Finite-size gap criteria for a 5-state chain with a matrix-product ground state

On an infinite chain with the states |0⟩, |1⟩, |2⟩, |3⟩, |4⟩, Ω has amplitudes ⋯A(s₁)A(s₂)⋯, where
A(0) = [[0,0,0], [0,0,1], [0,0,0]]
A(1) = [[0,0,1], [0,0,0], [−1,0,0]]
A(2) = [[1,0,0], [0,−1,0], [0,0,−1]]
A(3) = [[0,0,1], [0,0,0], [0,0,0]]
A(4) = [[0,0,0], [1,0,0], [0,1,0]]
In H = Σhᵢ, each h projects 2 adjacent sites on the kernel of their density matrix in Ω. Bound the bulk gap Δ.

All bounds are rounded outwards (lower ones down, upper ones up). The percentage width comes from the printed bounds, as does the percentage after “at least”, which is rounded down.

The entries of A(s₁)A(s₂) give the 2-site states that occur in Ω:
(1,1): −|11⟩ + |22⟩ − |31⟩
(1,2): |14⟩ + |34⟩
(1,3): −|12⟩ + |21⟩ + |23⟩ − |32⟩
(2,1): −|01⟩ − |24⟩ + |42⟩
(2,2): |04⟩ + |22⟩
(2,3): −|02⟩ − |20⟩ + |41⟩ + |43⟩
(3,1): −|12⟩ + |21⟩ + |44⟩
(3,2): −|24⟩ − |42⟩
(3,3): −|11⟩ − |13⟩ + |22⟩ + |40⟩
They span 9 of 25 dimensions. Products of length 2 span all 3×3 matrices and 3 sites have exactly 9 zero-energy states. So on any longer stretch those differ only by their end indices, and Ω is the infinite chain's only one. The range of h is the orthogonal complement, spanned by these orthogonal vectors (squared norms in brackets):
φ₁ = |00⟩ (1); φ₂ = |03⟩ (1); φ₃ = |10⟩ (1); φ₄ = |30⟩ (1); φ₅ = |33⟩ (1)
φ₆ = 2|01⟩ − |24⟩ + |42⟩ (6)
φ₇ = |02⟩ − |20⟩ (2); φ₈ = |41⟩ − |43⟩ (2); φ₉ = |02⟩ + |20⟩ + |41⟩ + |43⟩ (4)
φ₁₀ = |13⟩ + |40⟩ (2); φ₁₁ = |04⟩ − |11⟩ − |22⟩ (3); φ₁₂ = 2|04⟩ + 4|11⟩ − 3|13⟩ − 2|22⟩ − 6|31⟩ + 3|40⟩ (78)
φ₁₃ = |12⟩ + |21⟩ (2); φ₁₄ = |23⟩ + |32⟩ (2); φ₁₅ = |12⟩ − |21⟩ + |23⟩ − |32⟩ + 2|44⟩ (8)
φ₁₆ = |14⟩ − |34⟩ (2)

H² is H plus anticommutators, and only those of overlapping terms can be negative. Projectors obey {h₁,h₂} ≥ −c(h₁ + h₂), where c² is the largest eigenvalue x < 1 of h₁h₂. Its distinct blocks with such an x above 0:
On the 27 states connected to |001⟩ h₁ and h₂ have ranks 16 and 16; x = 0.647
On the 31 states connected to |002⟩ h₁ and h₂ have ranks 19 and 19; x = 0.837
On the 27 states connected to |004⟩ h₁ and h₂ have ranks 16 and 16; x = 3/4
On the 30 states connected to |012⟩ h₁ and h₂ have ranks 19 and 19; x = 0.701
So c ≤ 0.915: H² ≥ (1 − 2c)H has coefficient −0.83 and fails.

Finite-size criteria. Let εₘ be the least nonzero level of m consecutive terms. Here ε₄ ≥ 0.0949, so for weights wⱼ the translates of (Σwⱼhⱼ)² sum to at least ε₄(Σwⱼ)²H/4, by Cauchy–Schwarz. That sum counts the products of terms n apart with weight qₙ = Σwⱼwⱼ₊ₙ. Compared with q₁H², it lacks only products of commuting terms, which are ≥ 0, and h² = h bounds its excess.
Knabe's flat weights: w = (1, 1, 1, 1), q = (4, 3, 2, 1), so 3H² + H ≥ (4²/4)·0.0949H, which is empty unless ε₄ > 1/4.
Gosset and Mozgunov's j(m + 1 − j): w = (2, 3, 3, 2), q = (26, 21, 12, 4), so 21H² + 5H ≥ (10²/4)·0.0949H, which is empty unless ε₄ > 1/5.

The transfer map E(X) = ΣA(s)XA(s)ᵀ is [[1,0,2], [1,1,1], [1,1,1]] on X₁₁,X₂₂,X₃₃, [[−1,0], [1,1]] on X₁₂,X₂₃ (likewise transposed) and [[−1,−1], [−1,−1]] on X₁₃,X₃₁. From (x + 2)(x + 1)²x³(x − 1)²(x − 3) = 0 its top eigenvalue is λ = 3, with left eigenvector L = diag(3, 2, 4) and right R = diag(1, 1, 1). The next in modulus is −2, so the correlation length is 2.47.

Upper bound. Superpose, with phases zˣ = e^(ikx), the states in which site x has B in place of A, where B(0) = 0, B(1) = 4e₃₃, B(2) = −3e₁₃ + 2e₃₁, B(3) = 2e₃₃, B(4) = −2e₂₃ in matrix units eᵢⱼ. A term of H feels only the copies with B under it, and each φ with N ≠ 0 contributes:
φ | N = ⟨φ|BA + zAB⟩ | tr(N†LNR)/‖φ‖²
φ₂ | 2ze₂₃ | 8
φ₅ | 2ze₁₃ | 12
φ₆ | 3e₁₂ + (2+3z)e₂₃ | 53/6 + 4 cos k
φ₇ | 2ze₂₁ | 4
φ₈ | 2e₂₁ | 4
φ₉ | (2+2z)e₂₁ | 4 + 4 cos k
φ₁₀ | 2ze₁₃ | 6
φ₁₁ | (−3−z)e₁₃ + (2+2z)e₃₁ | 62/3 + (50/3) cos k
φ₁₂ | (−6−8z)e₁₃ + (−8+4z)e₃₁ | 310/39 + (16/39) cos k
φ₁₃ | (3+2z)e₁₁ + (−2−z)e₃₃ | 59/2 + 26 cos k
φ₁₄ | 2ze₁₁ − 2ze₃₃ | 14
φ₁₅ | −3e₁₁ − 4e₂₂ + (−2+z)e₃₃ | 79/8 − 2 cos k
φ₁₆ | 2e₃₂ | 8
The sum 42689/312 + (638/13) cos k, over λ²tr(LR) = 81, is the energy per site: 1.083 at k = π. Copies 0,1,2,3 sites apart overlap by 131/27, −151/81, 407/243, −814/729, and the Fourier sum of all overlaps is the squared norm per site, 503/27. So Δ ≤ 0.0582. The single mode Σₓe^(ikx)(Oₓ − ⟨O⟩)Ω with O = |2⟩⟨1| and k = π gives 0.278. Optimizing B on 1, 2, 3 sites (36, 180, 900 parameters, 9 s) gives Δ ≤ 0.0553, 0.0512, 0.0508 at k = π.

The lower bounds from each length follow, but no length makes a finite-size criterion positive. A semidefinite program also finds a γ for which H² − γH splits into positive m-term pieces and positive distant products, so Δ ≥ γ.
m | largest matrix | εₘ ≥ | unknowns in the program | γ | seconds
2 | 31 | 0.0852 | 25 | fails (≈ −0.41) | 0.07
3 | 155 | 0.1072 | 1476 | 0.0395 | 3
4 | 775 | 0.0949 | – | not run | 2

So 0.0395 ≤ Δ ≤ 0.0508, a width of 22% of the upper bound. The level ε₄ exceeds Δ by at least 86%.

Multiplying A(4) by t and rebuilding h gives these brackets, from γ on 3 terms and B on 2 sites:
t | correlation length | Δ
1/3 | 4.84 | 0 to 0.0202
1/2 | 4.28 | 0.0181 to 0.0248
1 | 2.47 | 0.0395 to 0.0512
2 | 1.42 | 0 to 0.0487
3 | 2.31 | 0 to 0.0130